Anticommuting sets for a compass model in a field on a graph of seven sites and nine bonds

Each site has a spin ½ with Pauli matrices X, Y, Z, and a string is a product of these. Enclose the lowest eigenvalue E₀ of
  (a) H = −3Z₁Z₂ − 3X₂X₃ − 3X₂X₄ − 3Y₃Y₅ − 3Z₃Z₆ − 3Z₄Z₅ − 3Y₄Y₆ − 3X₄X₇ − 3X₅X₆ − Y₁ − Y₂ − Y₃ − Y₄ − Y₅ − Y₆ − Y₇
  (b) H = −X₁X₂ − Y₂Y₃ − Z₂Z₄ − Z₃Z₅ − X₃X₆ − Y₄Y₅ − Y₄Y₆ − X₄X₇ − X₅X₆ − Z₁ − Z₂ − Z₃ − Z₄ − Z₅ − Z₆ − Z₇

Bounds are rounded outwards (lower ones down, upper ones up). Percentages come from the rounded numbers as printed.

(a) Giving each term its own lowest eigenvalue, E₀ ≥ −34. These terms anticommute:
  Z₁Z₂ with X₂X₃, X₂X₄, Y₁, Y₂
  X₂X₃ with Y₃Y₅, Z₃Z₆, Y₂, Y₃
  X₂X₄ with Z₄Z₅, Y₄Y₆, Y₂, Y₄
  Y₃Y₅ with Z₃Z₆, Z₄Z₅, X₅X₆
  Z₃Z₆ with Y₄Y₆, X₅X₆, Y₃, Y₆
  Z₄Z₅ with Y₄Y₆, X₄X₇, X₅X₆, Y₄, Y₅
  Y₄Y₆ with X₄X₇, X₅X₆
  X₄X₇ with Y₄, Y₇
  X₅X₆ with Y₅, Y₆
A sum Σ aP of mutually anticommuting strings squares to Σ a², so it is at least −√(Σ a²). Splitting the terms into such groups,
  −3Z₁Z₂ − Y₂ − 3X₂X₃ ≥ −√(9 + 1 + 9) = −√19
  −3X₂X₄ − Y₄ ≥ −√(9 + 1) = −√10
  −3Z₄Z₅ − 3Y₄Y₆ − 3X₄X₇ ≥ −√(9 + 9 + 9) = −3√3
  −3Y₃Y₅ − 3X₅X₆ − 3Z₃Z₆ ≥ −√(9 + 9 + 9) = −3√3
  −Y₁ − Y₃ − Y₅ − Y₆ − Y₇ ≥ −5 (term by term)
and E₀ ≥ −5 − 6√3 − √10 − √19 ≥ −22.9135.

Putting a = ⟨P⟩ gives Σ⟨P⟩² ≤ 1 on any such set. These inequalities can be added with weights, even where the sets overlap. The weighted sets
  2 × {Z₁Z₂, Y₁}
  4 × {Z₁Z₂, X₂X₄, Y₂}
  2 × {X₂X₄, Z₄Z₅, Y₄}
  2 × {Z₄Z₅, X₅X₆, Y₅}
  1 × {Y₃Y₅, Z₄Z₅, X₅X₆}
  5 × {X₂X₃, Y₃Y₅, Z₃Z₆}
  2 × {X₂X₃, Z₃Z₆, Y₃}
  1 × {Y₃Y₅, Z₃Z₆, X₅X₆}
  2 × {Z₃Z₆, X₅X₆, Y₆}
  1 × {X₂X₄, Z₄Z₅, Y₄Y₆}
  1 × {Z₃Z₆, Y₄Y₆, X₅X₆}
  5 × {Z₄Z₅, Y₄Y₆, X₄X₇}
  2 × {X₄X₇, Y₇}
add up to 6⟨Z₁Z₂⟩² + 7⟨X₂X₃⟩² + 7⟨X₂X₄⟩² + 7⟨Y₃Y₅⟩² + 11⟨Z₃Z₆⟩² + 11⟨Z₄Z₅⟩² + 7⟨Y₄Y₆⟩² + 7⟨X₄X₇⟩² + 7⟨X₅X₆⟩² + 2⟨Y₁⟩² + 4⟨Y₂⟩² + 2⟨Y₃⟩² + 2⟨Y₄⟩² + 2⟨Y₅⟩² + 2⟨Y₆⟩² + 2⟨Y₇⟩² ≤ 30. By Cauchy–Schwarz, with each squared coupling divided by its coefficient in that sum,
  ⟨H⟩² ≤ 30·(9/6 + 9/7 + 9/7 + 9/7 + 9/11 + 9/11 + 9/7 + 9/7 + 9/7 + 1/2 + 1/4 + 1/2 + 1/2 + 1/2 + 1/2 + 1/2) = 65145/154,
so E₀ ≥ −20.5675.

For an upper bound, take these blocks side by side (unnormalized, with Z = 1 on ↑):
  5|↑↑⟩ + (−3 + i)|↑↓⟩ + 3i|↓↑⟩ + (−1 − 5i)|↓↓⟩ on sites 1 and 2, with ⟨Y₁⟩ = 31/35, ⟨X₂⟩ = −6/7, ⟨Y₂⟩ = 8/35, ⟨Z₁Z₂⟩ = 16/35
  (3 − 2i)|↑↑↑⟩ + (2 + 3i)|↑↑↓⟩ + (3 + 4i)|↑↓↑⟩ + (−2 + i)|↑↓↓⟩ + 2i|↓↑↑⟩ − 5|↓↑↓⟩ − 4|↓↓↑⟩ − 3i|↓↓↓⟩ on sites 3, 5 and 6, with ⟨X₃⟩ = −29/55, ⟨Y₃⟩ = 43/55, ⟨Y₅⟩ = 49/55, ⟨Z₅⟩ = 0, ⟨Y₆⟩ = 46/55, ⟨Y₃Y₅⟩ = 39/55, ⟨Z₃Z₆⟩ = 17/55, ⟨X₅X₆⟩ = 24/55
  (4 + 2i)|↑↑⟩ − 6|↑↓⟩ + (−6 + i)|↓↑⟩ + (4 − 3i)|↓↓⟩ on sites 4 and 7, with ⟨X₄⟩ = −46/59, ⟨Y₄⟩ = 34/59, ⟨Z₄⟩ = −3/59, ⟨Y₇⟩ = 26/59, ⟨X₄X₇⟩ = 46/59
A term's mean is the product of its parts' means in the blocks. This gives ⟨H⟩ = −3·(16/35) − 3·(−6/7)·(−29/55) − 3·(−6/7)·(−46/59) − 3·(39/55) − 3·(17/55) − 3·(34/59)·(46/55) − 3·(46/59) − 3·(24/55) − 31/35 − 8/35 − 43/55 − 34/59 − 49/55 − 46/55 − 26/59 ≤ −17.5209.

Hence −20.5675 ≤ E₀ ≤ −17.5209, a gap of 17% of the trial energy's depth below the spectrum's mean (at 0). Numerically (uncertified) E₀ ≈ −18.7125, so the lower bound has 61% of the slack. In the numerical ground state the sets have Σ⟨P⟩² ≈ 0.89, 0.85, 0.78, 0.93, 0.75, 0.85, 0.93, 0.80, 0.94, 0.74, 0.64, 0.82, 0.88. Equality in the bound would need, among other things, ⟨X₅X₆⟩ ≈ 0.63, ⟨X₂X₃⟩ ≈ 0.63 and ⟨Z₁Z₂⟩ ≈ 0.73, where that state has 0.42, 0.47 and 0.60.

(b) Term by term, E₀ ≥ −16. These terms anticommute:
  X₁X₂ with Y₂Y₃, Z₂Z₄, Z₁, Z₂
  Y₂Y₃ with Z₂Z₄, Z₃Z₅, X₃X₆, Z₂, Z₃
  Z₂Z₄ with Y₄Y₅, Y₄Y₆, X₄X₇
  Z₃Z₅ with X₃X₆, Y₄Y₅, X₅X₆
  X₃X₆ with Y₄Y₆, Z₃, Z₆
  Y₄Y₅ with X₄X₇, X₅X₆, Z₄, Z₅
  Y₄Y₆ with X₄X₇, X₅X₆, Z₄, Z₆
  X₄X₇ with Z₄, Z₇
  X₅X₆ with Z₅, Z₆
Grouping the terms,
  −X₁X₂ − Z₂ ≥ −√(1 + 1) = −√2
  −Y₂Y₃ − Z₃Z₅ − X₃X₆ ≥ −√(1 + 1 + 1) = −√3
  −Z₂Z₄ − Y₄Y₆ − X₄X₇ ≥ −√(1 + 1 + 1) = −√3
  −Z₅ − Y₄Y₅ − X₅X₆ ≥ −√(1 + 1 + 1) = −√3
  −Z₁ − Z₃ − Z₄ − Z₆ − Z₇ ≥ −5 (term by term)
and E₀ ≥ −5 − √2 − 3√3 ≥ −11.6104.

The weighted sets
  2 × {X₁X₂, Z₁}
  2 × {X₁X₂, Y₂Y₃, Z₂}
  1 × {X₁X₂, Y₂Y₃, Z₂Z₄}
  2 × {Y₂Y₃, X₃X₆, Z₃}
  2 × {Z₃Z₅, Y₄Y₅, X₅X₆}
  2 × {Y₄Y₅, X₅X₆, Z₅}
  2 × {X₃X₆, Y₄Y₆, Z₆}
  1 × {Z₂Z₄, Y₄Y₆, X₄X₇}
  1 × {Y₄Y₅, X₄X₇, Z₄}
  1 × {Y₄Y₆, X₄X₇, Z₄}
  2 × {X₄X₇, Z₇}
add up to 5⟨X₁X₂⟩² + 5⟨Y₂Y₃⟩² + 2⟨Z₂Z₄⟩² + 2⟨Z₃Z₅⟩² + 4⟨X₃X₆⟩² + 5⟨Y₄Y₅⟩² + 4⟨Y₄Y₆⟩² + 5⟨X₄X₇⟩² + 4⟨X₅X₆⟩² + 2⟨Z₁⟩² + 2⟨Z₂⟩² + 2⟨Z₃⟩² + 2⟨Z₄⟩² + 2⟨Z₅⟩² + 2⟨Z₆⟩² + 2⟨Z₇⟩² ≤ 18. By Cauchy–Schwarz,
  ⟨H⟩² ≤ 18·(1/5 + 1/5 + 1/2 + 1/2 + 1/4 + 1/5 + 1/4 + 1/5 + 1/4 + 1/2 + 1/2 + 1/2 + 1/2 + 1/2 + 1/2 + 1/2) = 1089/10,
so E₀ ≥ −33√10/10 ≥ −10.4356.

For an upper bound, take these blocks side by side:
  6|↑↑⟩ + |↓↓⟩ on sites 1 and 2, with ⟨Z₁⟩ = ⟨Z₂⟩ = 35/37, ⟨Y₂⟩ = 0, ⟨X₁X₂⟩ = 12/37
  6|↑↑↑⟩ + |↑↓↓⟩ + |↓↑↓⟩ on sites 3, 5 and 6, with ⟨Y₃⟩ = ⟨Y₅⟩ = ⟨Y₆⟩ = 0, ⟨Z₃⟩ = ⟨Z₅⟩ = 18/19, ⟨Z₆⟩ = ⟨Z₃Z₅⟩ = 17/19, ⟨X₃X₆⟩ = ⟨X₅X₆⟩ = 6/19
  6|↑↑⟩ + |↓↓⟩ on sites 4 and 7, with ⟨Y₄⟩ = 0, ⟨Z₄⟩ = ⟨Z₇⟩ = 35/37, ⟨X₄X₇⟩ = 12/37
This gives ⟨H⟩ = −12/37 − (35/37)·(35/37) − 17/19 − 6/19 − 12/37 − 6/19 − 35/37 − 35/37 − 18/19 − 35/37 − 18/19 − 17/19 − 35/37 ≤ −9.6430.

Hence −10.4356 ≤ E₀ ≤ −9.6430, a gap of 8.2% of the trial energy's depth below the spectrum's mean (at 0). Numerically E₀ ≈ −10.0088, so the lower bound has 54% of the slack. In the ground state the sets have Σ⟨P⟩² ≈ 1.00, 1.00, 0.82, 0.99, 0.87, 0.99, 0.94, 0.82, 0.90, 0.92, 1.00. Equality in the bound would need, among other things, ⟨Y₄Y₆⟩ ≈ 0.43, ⟨X₅X₆⟩ ≈ 0.43 and ⟨Y₄Y₅⟩ ≈ 0.34, where that state has 0.25, 0.28 and 0.21.